Ground-state bootstrap of a Fermi–Pasta–Ulam–Tsingou chain with fixed ends

On the whole of ℝ², with ħ = 1, H = ½(p_x² + p_y²) + V and
  V = [x² + (y − x)² + y²] + 0.25[x³ + (y − x)³ − y³] + 0.25[x⁴ + (y − x)⁴ + y⁴] − 2y².
Bound the ground energy E₀ on both sides.

Bounds, including derived ones, are rounded outwards (lower ones down, upper ones up). Widths, growth factors and percentages come from the printed numbers, and keep two significant digits.

Expanded, V = 0.5x⁴ − x³y + 1.5x²y² − xy³ + 0.5y⁴ + 0.75x²y − 0.75xy² + 2x² − 2xy. The partial derivatives of V are
  V_x = 2x³ − 3x²y + 3xy² − y³ + 1.5xy − 0.75y² + 4x − 2y
  V_y = −x³ + 3x²y − 3xy² + 2y³ + 0.75x² − 1.5xy − 2x
Stationarity, ⟨[H, O]⟩ = 0, gives
  O = xp_x: ⟨p_x²⟩ = 2⟨x⁴⟩ − 3⟨x³y⟩ + 3⟨x²y²⟩ − ⟨xy³⟩ + 1.5⟨x²y⟩ − 0.75⟨xy²⟩ + 4⟨x²⟩ − 2⟨xy⟩
  O = yp_y: ⟨p_y²⟩ = −⟨x³y⟩ + 3⟨x²y²⟩ − 3⟨xy³⟩ + 2⟨y⁴⟩ + 0.75⟨x²y⟩ − 1.5⟨xy²⟩ − 2⟨xy⟩
  O = p_x: 2⟨x³⟩ − 3⟨x²y⟩ + 3⟨xy²⟩ − ⟨y³⟩ + 1.5⟨xy⟩ − 0.75⟨y²⟩ + 4⟨x⟩ − 2⟨y⟩ = 0
  O = p_y: −⟨x³⟩ + 3⟨x²y⟩ − 3⟨xy²⟩ + 2⟨y³⟩ + 0.75⟨x²⟩ − 1.5⟨xy⟩ − 2⟨x⟩ = 0
So E₀ = ⟨ε⟩, with ε = 1.5x⁴ − 3x³y + 4.5x²y² − 3xy³ + 1.5y⁴ + 1.875x²y − 1.875xy² + 4x² − 4xy.

Every state has ⟨O†O⟩ ≥ 0, and the ground state also has ⟨O†[H, O]⟩ ≥ 0, as O cannot lower its energy. For O = ∂_x + W, with a polynomial W, these are ⟨P⟩ ≥ 0 and ⟨N⟩ ≥ 0, where
  P = xV_x + W² − W_x, N = ½V_xx − 2WV_x + 0.5|∇W|², and likewise in the other variables.

From below:
  O = ∂_x − 0.1 + 2.2x − 0.9y + 0.1x² + 0.2xy − 0.1y²: P₁ = 2.01x⁴ − 2.96x³y + 3.02x²y² − 1.04xy³ + 0.01y⁴ + 0.44x³ + 2.2x²y − 1.55xy² + 0.18y³ + 8.82x² − 6xy + 0.83y² − 0.64x − 0.02y − 2.19
  O = ∂_y − 0.1 − 0.9x + 0.9y + 0.3x² − 0.4xy + 0.1y²: P₂ = 0.09x⁴ − 1.24x³y + 3.22x²y² − 3.08xy³ + 2.01y⁴ − 0.54x³ + 2.01x²y − 2.4xy² + 0.18y³ + 0.75x² − 3.54xy + 0.79y² + 0.58x − 0.38y − 0.89
  ε − 0.5P₁ − 0.5P₂ = 0.45x⁴ − 0.9x³y + 1.38x²y² − 0.94xy³ + 0.49y⁴ + 0.05x³ − 0.23x²y + 0.1xy² − 0.18y³ − 0.785x² + 0.77xy − 0.81y² + 0.03x + 0.2y + 1.54
This equals 1.1 + vᵀGv, where the positive pivots of G's Gaussian elimination show that it is a sum of squares:
  v = (y², xy, x², y, x, 1), G = [0.49, −0.47, 0.418, −0.09, −0.0304, −0.433; −0.47, 0.544, −0.45, 0.0804, −0.0062, 0.406; 0.418, −0.45, 0.45, −0.1088, 0.025, −0.414; −0.09, 0.0804, −0.1088, 0.056, −0.021, 0.1; −0.0304, −0.0062, 0.025, −0.021, 0.043, 0.015; −0.433, 0.406, −0.414, 0.1, 0.015, 0.44], pivots ≈ 0.49, 0.093, 0.068, 0.021, 0.0053, 0.014
Hence E₀ ≥ 1.1.

Give weight 1 to x and y and weight 2 to each momentum. Both conditions, for all O up to a total weight, and stationarity, for products of two such O, form a semidefinite program in the moments. Its least and greatest ⟨H⟩ bound E₀, and its duals are checked exactly. The width between the bounds is relative to the zero-point energy, E₀ − min V ≈ 1.91.

constraints | free moments | lower | upper | width | seconds
⟨V⟩ with position moments only | 14 | −0.4617 | none | — | 0.01
weight 2, without ⟨O†[H, O]⟩ ≥ 0 | 11 | 1.17 | none | — | 0.01
weight 2 (8 operators) | 15 | 1.17 | 1.74 | 0.30 | 0.02
weight 3 (16 operators) | 33 | 1.4412 | 1.495 | 0.028 | 0.07
weight 4 (30 operators) | 50 | 1.445845 | 1.44643 | 3.1×10⁻⁴ | 0.5
weight 5 (50 operators) | 83 | 1.44586667 | 1.44586743 | 4.0×10⁻⁷ | 2
weight 6 (80 operators) | 113 | 1.44586678 | 1.44586679 | 5.2×10⁻⁹ | 14

Trial states give E₀ ≤ 1.72 (Hartree product) and E₀ ≤ 1.44586679 (44 oscillator states a variable). The bootstrap's upper bound passes the first at weight 3.

With constraints left out at weight 4, each bound's distance from the opposite end of the best interval, [1.44586678, 1.44586679], grows by the factor in brackets:

restriction | lower | upper
no product of two momenta | 1.44557 (×14) | 1.4477 (×3.3)
no O above weight 2 mixes variables | 1.4387 (×330) | 1.478 (×57)
⟨O†O⟩ only without momenta | 1.16 (×13000) | 1.503 (×100)
⟨O†[H, O]⟩ ≥ 0 only to weight 3, stationarity kept | 1.4414 (×200) | 1.495 (×87)
no O of weight 4 acts on y | 1.4418 (×190) | 1.490 (×78)

The same constraints bound other means. The further columns are uncertified.

mean of | certified at weight 4 | a loose optimum at weight 2, without ⟨O†[H, O]⟩ ≥ 0 | Hartree product state
x | [0.0807, 0.0822] | 0.096 | 0.021
y | [0.1275, 0.1302] | 0.15 | −0.034
x² | [0.30618, 0.30669] | 0.39 | 0.20
y² | [0.5664, 0.5685] | 0.94 | 0.33
xy | [0.2241, 0.2253] | 0.39 | −0.00072
x⁴ | [0.26324, 0.26391] | 0.34 | 0.12
p_x² | [1.16736, 1.16785] | 1.13 | 1.24

The covariance of x and y is in [0.2133, 0.2151], so they are correlated. The variance of y is at least 0.549, so the dipole sum rule makes its polarizability at least 4 × 0.549² ≥ 1.205. A Gaussian with variances 0.2 and 0.32, centred at (0.02, −0.03), gives E₀ ≤ 1.721, above the best upper bound by 14% of the zero-point energy.